First hole band in a continuum model of alternately twisted trilayer MoS₂ at 2.5°

Take a moiré period of 7.2 nm and a mass of 0.55 mₑ, rounded so that a wave p = (h, j), in reciprocal vectors 60° apart, costs 70|p|² = 70(h² + hj + j²) meV. Summing over g = (1, 0), (−1, 1), (0, −1), and with illustrative couplings, one valley's holes see −16 Σ cos(g·r + 145°) in layer 1, −32 Σ cos(g·r − 145°) in layer 2 and −16 Σ cos(g·r + 145°) in layer 3. Tunnelling out of layer 2 multiplies by −9 Σ exp(iq·r), over q = (−1/3, −1/3), (2/3, −1/3), (−1/3, 2/3). Bloch vector k has p = k + G + K in layers 1 and 3 and k + G − K in layer 2, with K = (1/3, 1/3). G is any reciprocal vector. With bands E₁(k) ≤ E₂(k) ≤ …, bound the first one's width W and the gap Δ = min E₂ − max E₁, and test whether the band is topological.

Bounds not marked as approximate are rounded outwards (lower ones down, upper ones up), scaled squared distances up and margins down. Percentages and bounds on W and Δ come from the printed numbers.

The potential is at least −87.1 and the tunnelling at most 38.2 in norm, so H ≥ 70|p|² − 125.3. Using that on the waves beyond a cutoff, in the Schur complement, gives a lower matrix to set against Ritz's. At Γ and ±K, combine each wave with its turns by 120°, which takes (1, 0) to (−1, 1), and by 240°, weighted by 1, ωᵐ and ω²ᵐ, with ω = exp(2πi/3). H conserves this rotation index m, and the waves with |p|² ≤ 1/3 give these small matrices:

k | m | layer: diagonal entry | size of coupling | lowest level ≤ | with more waves
Γ | 0 | 1: 70/3 − 16 cos 145° ≈ 36.44; 2: 70/3 − 32 cos 145° ≈ 49.55; 3: 70/3 − 16 cos 145° ≈ 36.44 | 18, 18 | 16.71 | [13.80, 13.81]
Γ | 1 | 1: 70/3 − 16 cos 265° ≈ 24.73; 2: 70/3 − 32 cos 265° ≈ 26.12; 3: 70/3 − 16 cos 265° ≈ 24.73 | 9, 9 | 12.68 | [7.47, 7.48]
Γ | 2 | 1: 70/3 − 16 cos 25° ≈ 8.83; 2: 70/3 − 32 cos 25° ≈ −5.67; 3: 70/3 − 16 cos 25° ≈ 8.83 | 9, 9 | −13.06 | [−20.98, −20.97]
K | 0 | 1: 70/3 − 16 cos 145° ≈ 36.44; 2: 0; 3: 70/3 − 16 cos 145° ≈ 36.44 | 9√3, 9√3 | −10.38 | [−26.03, −26.02]
K | 1 | 1: 70/3 − 16 cos 25° ≈ 8.832; 3: 70/3 − 16 cos 25° ≈ 8.832 | 0 | 8.84 | [2.12, 2.13]
K | 2 | 1: 70/3 − 16 cos 265° ≈ 24.73; 3: 70/3 − 16 cos 265° ≈ 24.73 | 0 | 24.73 | [16.27, 16.28]
−K | 0 | 1: 0; 2: 70/3 − 32 cos 145° ≈ 49.55; 3: 0 | 9√3, 9√3 | −8.38 | [−12.64, −12.63]
−K | 1 | 2: 70/3 − 32 cos 25° ≈ −5.669 | – | −5.66 | [−19.87, −19.86]
−K | 2 | 2: 70/3 − 32 cos 265° ≈ 26.122 | – | 26.13 | [15.92, 15.93]

In the whole zone |k| ≤ 1/√3, and one lower matrix serves for all levels below 7 if the omitted waves lie higher:

waves | omitted waves at least | upper − lower for E₁ and E₂ at the corners
36 | 70(√(13/3) − 1/√3)² − 125.3 ≈ 33 | up to about 11
63 | 70(√(19/3) − 1/√3)² − 125.3 ≈ 138 | up to about 0.22
108 | 70(√(31/3) − 1/√3)² − 125.3 ≈ 362 | up to about 0.0018

The rotations and a mirror with complex conjugation leave 1/6 of the zone, a triangle with corners Γ = (0, 0), K′ = (2/3, −1/3) and K = (1/3, 1/3) (K′ is equivalent to −K). Cut it into cells, and let μ ≤ E₁ be the lower matrix's least eigenvalue. For any point c, μ − 70|k − c|² is concave in k, so its least value at the corners bounds the whole cell. With rounded entries, four triangles give E₁ ≥ −28.43:

corners | μ there | c | 70 × squared distance to c | least difference
Γ, (1/3, −1/6), (1/6, 1/6) | −20.98, −21.31, −23.48 | (0.18, 0.06) | 3.28, 2.81, 0.71 | −24.26
(1/6, 1/6), (1/3, −1/6), K | −23.48, −21.31, −26.03 | (0.33, 0.15) | 1.70, 6.95, 2.40 | −28.43
(1/3, −1/6), (1/2, 0), K | −21.31, −23.34, −26.03 | (0.33, 0.15) | 6.95, 1.82, 2.40 | −28.43
(1/3, −1/6), K′, (1/2, 0) | −21.31, −19.87, −23.34 | (0.46, −0.07) | 2.64, 4.04, 0.66 | −24.00

From above, freeze each cell's lowest state at its centre. Its energy is convex in k, so the corners prove E₁ ≤ −15.90:

corners | frozen state's energy there
Γ, (1/3, −1/6), (1/6, 1/6) | −18.54, −19.46, −20.90
(1/6, 1/6), (1/3, −1/6), K | −23.06, −16.02, −23.01
(1/3, −1/6), (1/2, 0), K | −15.90, −22.93, −23.13
(1/3, −1/6), K′, (1/2, 0) | −19.24, −17.24, −20.79

E₂ is bounded from below like E₁, after adding to the lower matrix a large multiple of the projector on the centre's lowest state, which has rank one. Conversely, E₁ ≤ −26.0235 at K, E₁ ≥ −19.8607 at −K and E₂ ≤ −12.6394 at −K, so Δ ≤ 7.2213 and W ≥ 6.1628. The slack is the distance to that, as a share of it. Now bisect the worst cell repeatedly, each half keeping its parent's bound if that is better. Here the corner values and distances aren't rounded.

triangles, at most | min E₁ ≥ | max E₁ ≤ | min E₂ ≥ | W ≤ | slack | time
4 | −28.36 | −15.90 | −13.04 | 12.46 | 102% | 0.3 s
16 | −26.05 | −19.51 | −12.64 | 6.54 | 6.1% | 1.2 s
64 | −26.0241 | −19.8599 | −12.6397 | 6.1642 | 0.023% | 3.3 s

So 6.1628 ≤ W ≤ 6.1642 and 7.2202 ≤ Δ ≤ 7.2213 meV. The band is isolated, with Δ/W ≥ 1.1, and has m = 2, 0 and 1 at Γ, K and −K. Up to sign, their sum is the Chern number modulo 3, so that is a multiple of 3, perhaps zero.

As the phase varies from its 145°, these are the lowest state's m and the least margin by which it lies below the next:

phase | Γ | K | −K
10° | 0, by 46 | 0, by 48 | 0, by 38
40° | 0, by 35 | 0, by 44 | 0, by 30
70° | 0, by 6.4 | 0, by 33 | 0, by 15
100° | 2, by 22 | 0, by 29 | 1, by 5.6
130° | 2, by 27 | 0, by 29 | 1, by 10
160° | 2, by 17 | 0, by 26 | 1, by 1.1

So bands 1 and 2 touch at Γ and −K between 70 and 100°.